An angle-dependent inverse-square term in two dimensions

(a) In polar coordinates in two dimensions, let K = −∇² + 16r² + V(θ)/r² with V = 2 + (1/10) cos θ − (1/20) cos 2θ (ħ²/2m = 1). Decide whether K is bounded below among states odd in θ, and if so enclose its lowest energy E₀ there.
(b) As in (a), with V = 2 + (1/10) cos θ − (1/5) cos 2θ.
(c) As in (a), with V = 2 + (1/10) cos θ − 2 cos 2θ.

Bounds are rounded outwards (lower ones down, upper ones up). Gaps and percentages come from the rounded numbers as printed.

(a) Let Λ be the lowest level among states odd in θ of the angular operator H = −d²/dθ² + V. The radial problem has Λ/r², so by Hardy's inequality K is bounded below in this sector if Λ > 0, and not if Λ < 0. Writing ψ = f(θ) sin θ turns H into −Δ + V on f, where Δf = f″ + 2f′ cot θ, with weight sin²θ, and V gains the constant 1. With c = cos θ ∈ [−1, 1] and the constant 1 included, V = −c²/10 + c/10 + 61/20.

For real W(θ), integrating ‖f′ + Wf‖² by parts gives H = A†A + U, with A = d/dθ + W and U = V + div W − W², where div W = W′ + 2W cot θ. As A†A ≥ 0, Λ ≥ inf U, and a number lies under U if the difference can be written with no negative term. With W = (bc + a) sin θ, U = b²c⁴ + 2abc³ + (a² − b² + 4b − 1/10)c² + (−2ab + 3a + 1/10)c − a² − b + 61/20, and inf U is largest near a = −0.0337 and b = 0.0250. For W = (c/40 − 1/30) sin θ,
  div W = c²/10 − c/10 − 1/40 and W² = −c⁴/1600 + c³/600 − 7c²/14400 − c/600 + 1/900
  U = c⁴/1600 − c³/600 + 7c²/14400 + c/600 + 5443/1800
  U − 3023/1000 = (1/1600)(c² − 4c/3 − 4/5)² + (3/8000)(c + 4/9)² + 7/16875 ≥ 0
so Λ ≥ 3023/1000 = 3.023.

Take f = 1 − c/20, so that f′ = (1/20) sin θ. Averaging over the normalized measure, ⟨cⁿ⁺²⟩/⟨cⁿ⟩ = (n + 1)/(n + 4) and odd moments vanish, so ⟨c²⟩ = 1/4 and ⟨c⁴⟩ = 1/8. Then
  norm = ⟨c²/400 − c/10 + 1⟩ = 1/1600 + 1 = 1601/1600
  kinetic = ⟨−c²/400 + 1/400⟩ = −1/1600 + 1/400 = 3/1600
  potential = ⟨−c⁴/4000 + 41c³/4000 − 819c²/8000 − 41c/200 + 61/20⟩ = −1/32000 − 819/32000 + 61/20 = 4839/1600
and Λ ≤ (3/1600 + 4839/1600)/(1601/1600) = 4842/1601 < 3.0244.

So K is bounded below in this sector. Its Friedrichs extension has E₀ = 8(1 + √Λ), which increases with Λ: E₀ ≥ 8(1 + √(3023/1000)) = 8 + 2√30230/25 > 21.9094 and E₀ ≤ 8(1 + √(4842/1601)) < 21.9126.

So 21.9094 ≤ E₀ ≤ 21.9126, a gap of 0.015% of E₀ itself. Numerically (uncertified) E₀ ≈ 21.91190. On the same scale the lower bound misses it by 0.011%, and the upper by 0.0032%.

(b) With c = cos θ ∈ [−1, 1] and the constant 1 included, V = −2c²/5 + c/10 + 16/5.

With W = ac sin θ, U = a²c⁴ + (−a² + 4a − 2/5)c² + c/10 + 16/5 − a, and inf U is largest near a = 0.126. For W = (c/8) sin θ,
  div W = c²/2 − 1/8 and W² = c²/64 − c⁴/64
  U = c⁴/64 + 27c²/320 + c/10 + 123/40
  U − 609/200 = c⁴/64 + 27c²/320 + c/10 + 3/100 = (1/12)(c + 3/5)² + c⁴/64 + c²/960 ≥ 0
so Λ ≥ 609/200 = 3.045.

Take f = 1 − c/15, so that f′ = (1/15) sin θ. Averaging over the normalized measure, ⟨cⁿ⁺²⟩/⟨cⁿ⟩ = (n + 1)/(n + 4) and odd moments vanish, so ⟨c²⟩ = 1/4 and ⟨c⁴⟩ = 1/8. Then
  norm = ⟨c²/225 − 2c/15 + 1⟩ = 1/900 + 1 = 901/900
  kinetic = ⟨−c²/225 + 1/225⟩ = −1/900 + 1/225 = 1/300
  potential = ⟨−2c⁴/1125 + 121c³/2250 − 449c²/1125 − 49c/150 + 16/5⟩ = −1/4500 − 449/4500 + 16/5 = 31/10
and Λ ≤ (1/300 + 31/10)/(901/900) = 2793/901 < 3.0999.

So K is bounded below in this sector. Its Friedrichs extension has E₀ = 8(1 + √Λ), which increases with Λ: E₀ ≥ 8(1 + √(609/200)) = 8 + 2√1218/5 > 21.9599 and E₀ ≤ 8(1 + √(2793/901)) = 8 + 56√51357/901 < 22.0853.

So 21.9599 ≤ E₀ ≤ 22.0853, a gap of 0.57% of E₀ itself. Numerically (uncertified) E₀ ≈ 22.08057. On the same scale the lower bound misses it by 0.55%, and the upper by 0.021%.

(c) With c = cos θ ∈ [−1, 1] and the constant 1 included, V = −4c² + c/10 + 5.

With W = (bc + a) sin θ, U = b²c⁴ + 2abc³ + (a² − b² + 4b − 4)c² + (−2ab + 3a + 1/10)c − a² − b + 5, and inf U is largest near a = −0.0596 and b = 1.07. For W = (c − 1/20) sin θ,
  div W = 4c² − 3c/20 − 1 and W² = −c⁴ + c³/10 + 399c²/400 − c/10 + 1/400
  U = c⁴ − c³/10 − 399c²/400 + c/20 + 1599/400
  U − 1499/400 = c⁴ − c³/10 − 399c²/400 + c/20 + 1/4 = (c² − c/20 − 1/2)² ≥ 0
so Λ ≥ 1499/400 > 3.747.

Take f = 1 + 2c²/3, so that f′ = −(4c/3) sin θ. Averaging over the normalized measure, ⟨cⁿ⁺²⟩/⟨cⁿ⟩ = (n + 1)/(n + 4) and odd moments vanish, so ⟨c²⟩ = 1/4, ⟨c⁴⟩ = 1/8 and ⟨c⁶⟩ = 5/64. Then
  norm = ⟨4c⁴/9 + 4c²/3 + 1⟩ = 1/18 + 1/3 + 1 = 25/18
  kinetic = ⟨−16c⁴/9 + 16c²/9⟩ = −2/9 + 4/9 = 2/9
  potential = ⟨−16c⁶/9 + 2c⁵/45 − 28c⁴/9 + 2c³/15 + 8c²/3 + c/10 + 5⟩ = −5/36 − 7/18 + 2/3 + 5 = 185/36
and Λ ≤ (2/9 + 185/36)/(25/18) = 193/50 = 3.86.

So K is bounded below in this sector. Its Friedrichs extension has E₀ = 8(1 + √Λ), which increases with Λ: E₀ ≥ 8(1 + √(1499/400)) = 8 + 2√1499/5 > 23.486 and E₀ ≤ 8(1 + √(193/50)) = 8 + 4√386/5 < 23.718.

So 23.486 ≤ E₀ ≤ 23.718, a gap of 0.98% of E₀ itself. Numerically (uncertified) E₀ ≈ 23.7125. On the same scale the lower bound misses it by 0.96%, and the upper by 0.023%.